The mixture A₂₀B₅ in a three-dimensional trap, with Gaussian forces

20 bosons A of mass 1 and five bosons B of mass 3 move in ℝ³, each with p²/2m + ½mx² (ħ = ω = 1). A pair at distance r has V = 0.1 exp(−r²) for AA, V = −0.1 exp(−r²) for AB and V = −0.2 exp(−r²) for BB. E is the ground-state energy.

Bounds, including those on the pairs' levels, are rounded outwards (lower ones down, upper ones up). The gap and percentages come from the printed numbers.

The total mass is 20 + 15 = 35. Post's identity makes H − 3/2 a sum of pair terms ½wp² + ½kr² + V, with k = mm′/35 and w = (m + m′)²/(35mm′). Bazley's projection certifies their levels.
pair | number | k | w | √(wk) | first order | level ≥
AA | 190 | 1/35 | 4/35 | 0.05714 | 0.0857 + 0.0192 | 0.1021
AB | 100 | 3/35 | 16/105 | 0.11429 | 0.1714 − 0.0281 | 0.1411
BB | 10 | 9/35 | 4/35 | 0.1714 | 0.2571 − 0.0930 | 0.1577
So E ≥ 1.5 + 190 × 0.1021 + 100 × 0.1411 + 10 × 0.1577 = 36.5860.

The internal kinetic energy of A₂₀ and B₅ can be reshared, since any normalized mix of pᵢ − P/N, pⱼ − P′/N′ and two species' relative momentum is conjugate to r, with P and P′ their total momenta. A share s from N bosons of total mass M gives like pairs w = 4s/M, and n unlike pairs √w = Σ√(s(N − 1)²/Mn) + √((M + M′)²/35MM′n). A gives 0.4 (was 4/7) to AA and 0.6 (was 3/7) to AB; B gives 0.53 (was 4/7) to AB and 0.47 (was 3/7) to BB (0.28 s to optimize).
pair | w, rounded down | √(wk) | first order | level ≥
AA | 0.4 × 1/5 ≥ 0.080000 | 0.04781 | 0.0717 + 0.0229 | 0.0906
AB | [√(0.6 × 361/2000) + √(0.53 × 4/375) + √(7/6000)]² ≥ 0.19222 | 0.12836 | 0.1925 − 0.0253 | 0.1653
BB | 0.47 × 4/15 ≥ 0.12533 | 0.1795 | 0.2693 − 0.0904 | 0.1727
Now E ≥ 1.5 + 190 × 0.0906 + 100 × 0.1653 + 10 × 0.1727 = 36.9710.

From above take exp(−½Σar²), with a = 0.023 for AA, 0.097 for AB and 0.32 for BB. A pair has ⟨r²⟩ = (3/2)R and ⟨exp(−r²)⟩ = (1 + R)^(−3/2), where R is its resistance in a network of conductances a. Modes within A have stiffness 20 × 0.023 + 5 × 0.097 = 0.945 and within B have stiffness 20 × 0.097 + 5 × 0.32 = 3.54. Energies are rounded up.
pair | R | (3/4)a(1/m + 1/m′) | (3/4)kR | ⟨V⟩ | all such pairs
AA | 2/0.945 ≈ 2.1164 | 0.034500 | 0.045352 | 0.018177 | 18.625510
AB | (19/20)/0.945 + (4/5)/3.54 + 1/9.700 ≈ 1.334372 | 0.097000 | 0.085782 | −0.028037 | 15.474500
BB | 2/3.54 ≈ 0.56497 | 0.160000 | 0.108959 | −0.102157 | 1.668020
With the centre of mass, E ≤ 37.2681.

So 36.9710 ≤ E ≤ 37.2681. The gap 0.2971 is 4.1% of the trial state's Σ|⟨V⟩| = 7.28, and resharing closed 56% of Post's. Gaussians of the unrounded widths overshoot the reshared levels by totals of 0.2430 for AA, 0.0484 for AB and 0.0048 for BB, leaving 0.0009 for the trial state's extra kinetic energy and rounding. Attraction wins, as E is below the free 37.5.

Changing only AB gives:
V for AB | A's share to AB | Post | reshared | upper
0.1 exp(−r²) | 0.45 | 42.206 | 42.292 | 42.557
−0.05 exp(−r²) | 0.56 | 38.156 | 38.386 | 38.646
−0.2 exp(−r²) | 0.67 | 33.126 | 33.974 | 34.392